A particle in a nonomino

A B C D ·
E F G H I

A to I are unit squares. Bound the lowest eigenvalue λ of the continuum −∇² in the lettered region, with ψ = 0 on its walls. Which shared edges matter most to the lower bound?

Bounds are rounded outwards (lower ones down, upper ones up). Gaps, losses and percentages come from the printed bounds.

Enlarging the region lowers λ, so the enclosing 5×2 box gives λ ≥ π²(1/25 + 1/4) ≥ 2.862. Rounding it into a disc of the same area 9 also lowers it (Faber–Krahn), so λ ≥ 2.4048²π/9 ≥ 2.018. Along a wall-to-wall chord of length ℓ, the kinetic energy is at least π²/ℓ² per unit probability. Summed over the axis-parallel chords through a point, 1/ℓ² is 1/25 + 1/4 = 29/100 in E, F, G and H; 1/16 + 1/4 = 5/16 in A, B, C and D; 1/25 + 1 = 26/25 in I. So λ ≥ 29π²/100 ≥ 2.862.

The inscribed 4×2 rectangle ABCDEFGH gives λ ≤ 5π²/16 ≤ 3.085. A better trial state mixes the normalized ground states of two rectangles, each extended by zero: u₁ on ABCDEFGH (4×2, level 3.085) and u₂ on EFGHI (5×1, level 10.27). Where they overlap, (∫uᵢuⱼ, ∫∇uᵢ·∇uⱼ) is (0.558, 1.60) for u₁u₂. These are rounded to the safe side, and ψ = 50u₁ + u₂ has ∫ψ² ≥ 2556.8 and ∫|∇ψ|² ≤ 7882.77, so λ ≤ 3.084.

Hersch's method gives each shared edge its own number p, and adds p∫ψ² over that edge to the energy on one side and −p∫ψ² on the other, which changes nothing in total. Each square then separates into intervals with these Robin coefficients at their ends (∞ at walls), and λ is at least the lowest square's level. The table gives each interval's two coefficients and its ground state, with rounded constants and coordinates measured within the square, and adds up the exact levels, each rounded down.

square | x ends: ground state | y ends: ground state | level ≥
A | (∞, −0.801): sin(0.757x) | (0, ∞): cos(πy/2) | 0.573 + 2.467 = 3.040
B | (0.801, −0.042): cos(0.758x − 0.81) | (0, ∞): cos(πy/2) | 0.574 + 2.467 = 3.041
C | (0.042, 0.632): cos(0.754x − 0.056) | (0.003, ∞): sin(1.57(1−y)) | 0.567 + 2.473 = 3.040
D | (−0.632, ∞): sin(1.01(1−x)) | (−0.216, ∞): sin(1.42(1−y)) | 1.026 + 2.015 = 3.041
E | (∞, −0.801): sin(0.757x) | (∞, 0): sin(πy/2) | 0.573 + 2.467 = 3.040
F | (0.801, −0.042): cos(0.758x − 0.81) | (∞, 0): sin(πy/2) | 0.574 + 2.467 = 3.041
G | (0.042, 0.651): cos(0.762x − 0.055) | (∞, −0.003): sin(1.57y) | 0.580 + 2.461 = 3.041
H | (−0.651, 2.641): sin(0.403(1−x) + 0.15) | (∞, 0.216): sin(1.70y) | 0.162 + 2.881 = 3.043
I | (−2.641, ∞): sinh(2.61(1−x)) | (∞, ∞): sin(πy) | −6.827 + 9.869 = 3.042

Hence λ ≥ 3.040, set by A, C and E. Subdividing tightens this. Each row below uses the optimal p on its grid for the lower bound, and Rayleigh–Ritz with piecewise biquadratic functions for the upper one. Graded parts grow as 1:3:5:… from both ends.

parts per side | numbers p | functions | lower | upper | gap/upper | time
1 | 11 | 23 | 3.041 | 3.080 | 1.3% | 7 ms
2 equal | 58 | 117 | 3.047 | 3.060 | 0.42% | 10 ms
4 equal | 260 | 521 | 3.0522 | 3.0576 | 0.18% | 30 ms
8 equal | 1096 | 2193 | 3.0547 | 3.0571 | 0.079% | 0.2 s
8 graded | 1096 | 2193 | 3.0557 | 3.0569 | 0.039% | 0.1 s
16 graded | 4496 | 8993 | 3.05650 | 3.05682 | 0.010% | 0.4 s

The certificate's 3.040 closes 91% of the gap between the chords' 2.862 and the upper bound 3.05682.

The undivided squares give 3.041 with optimal p. Here one edge at a time is held at p = 0, a plain Neumann cut, and the others are re-optimized.

edge | size of its best p | λ ≥ | loss
H–I | 2.64 | 2.949 | 0.092
A–B or E–F | 0.80 | 2.952 | 0.089
G–H | 0.65 | 2.965 | 0.076
C–D | 0.63 | 2.968 | 0.073
D–H | 0.22 | 3.033 | 0.008
F–G | 0.04 | 3.040 | 0.001
B–C | 0.04 | 3.041 | <0.001
C–G | 0.004 | 3.041 | <0.001
B–F | 0.0003 | 3.041 | <0.001
A–E | 5×10⁻⁵ | 3.041 | <0.001